Temple and Schur bounds for Fe₅ as a sulfide-bridged cubane with a dangling site

All 5 sites are Fe²⁺ (s = 2). H = Σ J Sᵢ·Sⱼ over 7 bonds (model values, cm⁻¹):
J = 130 on 4–5
J = 50 on 1–2, 1–3, 1–4, 2–3, 3–4
J = 40 on 2–4
Bound E(S), the lowest energy of total spin S, and find the ground state's spin.

Bounds are rounded outwards (lower ones down, upper ones up), and the terms of Schur's sum are rounded up. Errors and differences come from the printed numbers.

With S(…) summing spins, H is H₀ = 50 S₁·S₃ + 50 S(1,3)·S₂ + 50 S(1,2,3,5)·S₄ plus V = −10 S₂·S₄ + 80 S₄·S₅. If S(1,3), S(1,2,3) and S(1,2,3,5) have spins a, b and c, H₀ has Kambe's levels ε = 25 b(b+1) − 25 c(c+1) + 25 S(S+1) − 600. Piece by piece,
  −10 S₂·S₄ ≥ −10×2×2 = −40
  80 S₄·S₅ ≥ −80×2×(2 + 1) = −480
So V ≥ −40 − 480 = −520.

By Weyl, a sector's nth level is at least its nth ε − 520; ρ is this bound for n = 2. Its first Kambe state has ⟨H⟩ = η ≥ E, where each bond of V adds J × projection factors × the dot product of the groups it joins. V's squared elements w to other states follow from 6j symbols, and only nonzero ones are listed. Temple gives E ≥ η − Σw/(ρ − η) if η < ρ. The Schur complement gives E ≥ L if L < ρ and Σ w/(ε − 520 − L) ≤ η − L.

S = 0, 16 multiplets: (a, b, c) = (2, 0, 2) at ε = −750, (1, 1, 2) at −700, (2, 1, 2) at −700, (3, 1, 2) at −700, …
  η = −750 + 0 + 80×(−6) = −1230, and ρ = −1220.
  To (2, 1, 2) at −700: w = 10²×12 = 1200
  Temple: E ≥ −1230 − 1200/10 ≥ −1350.00, worse than Weyl's −1270.
  Schur: L = −1260.01 works, as 1200/40.01 ≤ 29.993 ≤ 30.01.

S = 1, 45 multiplets: (a, b, c) = (1, 1, 3) at ε = −800, (2, 1, 3) at −800, (3, 1, 3) at −800, (2, 0, 2) at −700, …
  η = −800 − 10×(1/2)×(−8) + 80×(2/3)×(−8) = −3560/3, between −1186.667 and −1186.666. The lowest ε is degenerate, so Weyl's E ≥ −1320 stands.

S = 2, 65 multiplets: (a, b, c) = (0, 2, 4) at ε = −800, (1, 2, 4) at −800, (2, 2, 4) at −800, (3, 2, 4) at −800, …
  η = −800 − 10×(1/2)×(−10) + 80×(1/2)×(−10) = −1150. The lowest ε is degenerate, so Weyl's E ≥ −1320 stands.

S = 3, 70 multiplets: (a, b, c) = (1, 3, 5) at ε = −750, (2, 3, 5) at −750, (3, 3, 5) at −750, (4, 3, 5) at −750, …
  η = −750 − 10×(2/5)×(−12) + 80×(2/5)×(−12) = −1086. The lowest ε is degenerate, so Weyl's E ≥ −1270 stands.

Diagonalization certifies −1238.4693 ≤ E(0) ≤ −1238.4692. Errors from that upper end, relative to η − E ≈ −1230 + 1238.4692 = 8.4692, with Schur and Ritz keeping the lowest Kambe states exactly:
  Weyl: ≥ −1270 (372%)
  Temple: ≥ −1350.00 (1317%)
  1 state: ≥ −1260.01 (254%), ≤ −1230 (100%)
  4 states: ≥ −1238.73 (3.1%), ≤ −1238.369 (1.2%)
  9 states: ≥ −1238.4695 (<0.01%), ≤ −1238.4691 (<0.01%)
Second-order perturbation theory, −1230 − 1200/50 ≈ −1254.00, is too low by 183% of η − E.

For other spins Weyl gives E(4) ≥ −1170 from (2, 4, 6), E(5) ≥ −1020 from (3, 5, 7), E(6) ≥ −820 from (4, 6, 8), and no less for the rest. That leaves S = 0, 1, 2 and 3 open. With every sector diagonalized, E(1) ≤ −1267.668 and any other spin has E ≥ −1253.799, so 1 is lowest, by at least 13.869 cm⁻¹.